Exactly solvable pieces for the spin-1/2 Heisenberg model on the triangular kagome lattice, J = (1, 1/3)

Spins 1/2 sit on the infinite triangular kagome lattice (a kagome lattice with a small triangle set into each triangle). Its 2D cell has nine sites (A1 to A3, B1 to B6), and B5(0,−1) is B5 shifted by (0,−1) cells. Each cell's 18 bonds form two symmetry classes:
class 1, J₁ = 1: A1–B1, A1–B3, A1–B5(0,−1), A1–B6(0,−1), A2–B1, A2–B2, A2–B4, A2–B5, A3–B2, A3–B3, A3–B4(−1,0), A3–B6(−1,0) (making a connected net)
class 2, J₂ = 1/3: B1–B2, B1–B3, B2–B3, B4–B5, B4–B6, B5–B6 (making triangles)
H = Σ J Sᵢ·Sⱼ counts each bond once, with ħ = 1. Bound the ground-state energy per site, e.

Decimal bounds are rounded outwards (lower ones down, upper ones up). Gaps and percentages come from the printed numbers.

Let cₖ be the mean of ⟨S·S⟩ over class k. The classes have 4/3 and 2/3 bonds per site, so e = (4/3)c₁ + (2/9)c₂. An operator inequality on a small piece, averaged over its symmetry copies, constrains c₁ and c₂ in any state. Minimizing e under such constraints gives a lower bound. A piece's sites are numbered as listed, and a sum of spins shares its letter with its quantum number.

Single bonds allow −3/4 ≤ c₁, c₂ ≤ 1/4, so e ≥ −7/6, with the optimum c = (−3/4, −3/4).

Stars.
(a) On the four-arm star {A1, B1, B3, B5(0,−1), B6(0,−1)}, K = S₂+S₃+S₄+S₅ and T = S₁+K give S₁·K = (1/2)T(T+1) − (1/2)K(K+1) − 3/8, with minimum −3/2 at (K, T) = (2, 3/2) (next −1 at (1, 1/2), then 0 at (0, 1/2)). Its four bonds of class 1 give 4c₁ ≥ −3/2, which the last optimum's −3 violates.
(b) The four-arm star {B1, A1, A2, B2, B3} has the levels of (a). Its bonds 1–2, 1–3 (class 1) and 1–4, 1–5 (class 2) give 2c₁ + 2c₂ ≥ −3/2, which the last optimum's −3 violates.
By (a) and (b), e = (5/18)(4c₁) + (1/9)(2c₁ + 2c₂) ≥ −5/12 − 1/6 = −7/12, now at c = (−3/8, −3/8).

Simplices.
(c) On the triangle {A2, B1, B2}, T = S₁+S₂+S₃ gives S₁·S₂ + S₁·S₃ + S₂·S₃ = (1/2)T(T+1) − 9/8, with minimum −3/4 at T = 1/2 (next 3/4 at 3/2). Its bonds 1–2, 1–3 (class 1) and 2–3 (class 2) give 2c₁ + c₂ ≥ −3/4, which the last optimum's −9/8 violates.
By (a) and (c), e = (2/9)(4c₁) + (2/9)(2c₁ + c₂) ≥ −1/3 − 1/6 = −1/2, now at c = (−3/8, 0).

Complete multipartite pieces.
(d) On the square {A1, B2, B1, B3} (opposite corners first), K = S₁+S₂, L = S₃+S₄ and T = K+L give K·L = (1/2)T(T+1) − (1/2)L(L+1) − (1/2)K(K+1), with minimum −2 at (K, L, T) = (1, 1, 0) (next −1 at (1, 1, 1)). Its bonds 1–3, 1–4 (class 1) and 2–3, 2–4 (class 2) give 2c₁ + 2c₂ ≥ −2, which the last optimum's −3/4 satisfies.
They gain nothing, as c = (−3/8, 0) still satisfies the one inequality kept for these pieces.

Pieces with weighted inner bonds.
(e) On the bow tie {A1, B1, B3, B5(0,−1), B6(0,−1)}, K = S₂+S₃, L = S₄+S₅, M = K+L and T = S₁+M give 2S₁·M + S₄·S₅ + S₂·S₃ = T(T+1) − M(M+1) + (1/2)L(L+1) + (1/2)K(K+1) − 9/4, with minimum −5/2 at (K, L, M, T) = (0, 1, 1, 1/2) and (1, 1, 2, 3/2) (next −3/2 at (0, 0, 0, 1/2) and (1, 1, 1, 1/2)), up to swapping like groups of sites. Its bonds 1–2, 1–3, 1–4, 1–5 (class 1) and 2–3, 4–5 (class 2), counted with their weights, give 8c₁ + 2c₂ ≥ −5/2, which the last optimum's −3 violates.
By (a) and (e), e = (1/9)(4c₁) + (1/9)(8c₁ + 2c₂) ≥ −1/6 − 5/18 = −4/9, now at c = (−3/8, 1/4).

Trial states give upper bounds.
Put B1, B2, B3, B4, B5 and B6 down and A1, A2 and A3 up in every cell. Then 12 of 12 and 0 of 6 bonds are antiparallel, so c = (−1/4, 1/4) and e ≤ −5/18 < −0.2777.
On each antiparallel bond, with i up and j down, now apply exp(−2iθ SˣᵢSʸⱼ), and write s = sin θ, u = cos θ. These gates commute, and a partner of spin S shortens a site's mean spin by u^(2S). Summing 2S over a site's partners gives m = 4 (A1, A2, A3) and 2 (B1, B2, B3, B4, B5, B6). With g = uᵐ⁻¹, a gated bond's ⟨S·S⟩ is multiplied by gᵢgⱼ + s(gᵢ + gⱼ), and any other's by u^(2S) for each partner that its ends don't share:
  c₁ = −(1/4)u⁴ − (1/4)su − (1/4)su³
  c₂ = (1/4)u²
At s = 0.38, c ≈ (−0.34607, 0.21390) and e ≤ −0.4138.
Or isolate the triangle {A1, B1, B3}, the tailed triangle {A2, B2, B4, B5} and the bond {A3, B6(−1,0)}, repeated in every cell. Rotation-averaged ground states make all other bonds vanish. On {A1, B1, B3}, K = S₂+S₃ and T = S₁+K give S₁·K + (1/3)S₂·S₃ = (1/2)T(T+1) − (1/3)K(K+1) − 5/8, with minimum −11/12 at (K, T) = (1, 1/2). On {A2, B2, B4, B5}, K = S₃+S₄, L = S₂+K and T = S₁+L give S₁·L + (1/3)S₃·S₄ = (1/2)T(T+1) − (1/2)L(L+1) + (1/6)K(K+1) − 5/8, with minimum −7/6 at (K, L, T) = (1, 3/2, 1). So e ≤ (−11/12 − 7/6 − 3/4)/9 = −17/54 < −0.3148.

Each row keeps the pieces above it, except in the last column. Gaps run from the exact fractions above to the −0.4138 of the gated state, relative to its magnitude.
pieces added | inequalities kept for these pieces (the strongest for each left side) | e ≥ | gap | e ≥ from these and single bonds
single bonds | 4 | −1.1667 | 182% | −1.1667
stars | 5 | −0.5834 | 41% | −0.5834
simplices | 2 | −0.5000 | 21% | −0.6112
complete multipartite pieces | 1 | −0.5000 | 21% | −1.0556
pieces with weighted inner bonds | 20 | −0.4445 | 7.4% | −0.4445
The last column also rests on:
  for simplices, e = (4/9)(−c₂) + (2/3)(2c₁ + c₂) ≥ −1/9 − 1/2 = −11/18
  for complete multipartite pieces, e = (10/9)c₁ + (1/9)(2c₁ + 2c₂) ≥ −5/6 − 2/9 = −19/18
  for pieces with weighted inner bonds, e = (1/9)(−c₂) + (1/6)(8c₁ + 2c₂) ≥ −1/36 − 5/12 = −4/9
Of the inequalities kept in all rows together, 23 aren't printed above, as no bound in the table needs them.

So −0.4445 ≤ e ≤ −0.4138. The gated state leaves slack 0.1157 in (a) and 0.1592 in (e). Multiplied by 1/9 and 1/9, that is 42% and 58% of the gap of 0.0307. With e ≤ −0.4138, the inequalities above force −0.375 ≤ c₁ ≤ −0.306; c₂ ≥ −0.026. Separable pairs have c₁ ≥ −1/4, so there are entangled bonds in class 1.

Varying J₂ alone also uses:
  3c₂ ≥ −3/4, from equal weights on the triangle {B1, B2, B3}
The bound is then a broken line:
J₂ | optimal c | e ≥
0 to 1/2 | (−3/8, 1/4) | −1/2 + (1/6)J₂
1/2 to 2 | (−1/4, −1/4) | −1/3 − (1/6)J₂